The saturation field of the spin-(½, 1, ½) Heisenberg three-leg ladder

Each cell n ∈ ℤ has spins aₙ, bₙ and cₙ of lengths ½, 1 and ½ (ħ = 1), and

H = H₀ − h Sᶻ_total, with H₀ = Σₙ [aₙ·aₙ₊₁ + bₙ·bₙ₊₁ + cₙ·cₙ₊₁ + 2 (aₙ·bₙ + bₙ·cₙ)].

Bracket h_sat, the least h at which the polarized state is a ground state.

Upper bounds are rounded up.

The polarized state has ⟨H₀⟩ = 2 × 1/4 + 1 + 2 × 2 × 1/2 = 3.5 per cell. A magnon (one spin lowered by a step) of momentum k costs an eigenvalue of h + T, where the Hermitian matrix T has

T_aa = −3 + cos k, T_bb = −4 + 2 cos k, T_cc = −3 + cos k, T_ab = √2, T_ac = 0, T_bc = √2.

With u = cos k, det(h + T) = (h + u − 3)(h² + 3uh − 7h + 2u² − 10u + 8). This is h(h − 2)(h − 4) at k = 0 and (h − 4)(h² − 10h + 20) at k = π. Over all k, the largest root in h occurs at k = π. Below it a magnon lowers the energy, so h_sat ≥ h₁ = 5 + √5 ≈ 7.236068.

For each spin let ν = s − Sᶻ and β = S⁺/√(2s). Then, summing the quadratic form over sites, H = const + β†(h + T)β + V, with

V = Σₙ [ν(aₙ)ν(aₙ₊₁) + ν(bₙ)ν(bₙ₊₁) + ν(cₙ)ν(cₙ₊₁) + 2 [ν(aₙ)ν(bₙ) + ν(bₙ)ν(cₙ)] + (h − 4) ν(bₙ)(ν(bₙ) − 1)/2].

Every part is nonnegative at h₁, so h_sat = h₁ exactly.

For comparison, H is the sum of the translates of

K = a₁·a₂ + b₁·b₂ + c₁·c₂ + a₁·b₁ + a₂·b₂ + b₁·c₁ + b₂·c₂ − h[(1/2) (aᶻ₁ + aᶻ₂ + bᶻ₁ + bᶻ₂ + cᶻ₁ + cᶻ₂)],

whose polarized state lies below all its states with 1, 2, 3 and 4 magnons beyond h ≈ 7.23607, 6.274, 5.345 and 4.444 respectively (no larger number needs more than the highest of these), so h_sat ≤ 7.23607.

With coupling g on aₙ·bₙ + bₙ·cₙ, the cluster c₁…a₄ confirms each h₁ as h_sat to 0.00001:

g | h₁ | reached at
−2 | 1 + √5 ≈ 3.2361 | k = π
0.5 | (7 + √5)/2 ≈ 4.6180 | k = π
1 | 4 + √2 ≈ 5.4142 | k = π
3 | 6 + √10 ≈ 9.1623 | k = π
4 | 7 + √17 ≈ 11.1231 | k = π
6 | 9 + √37 ≈ 15.0828 | k = π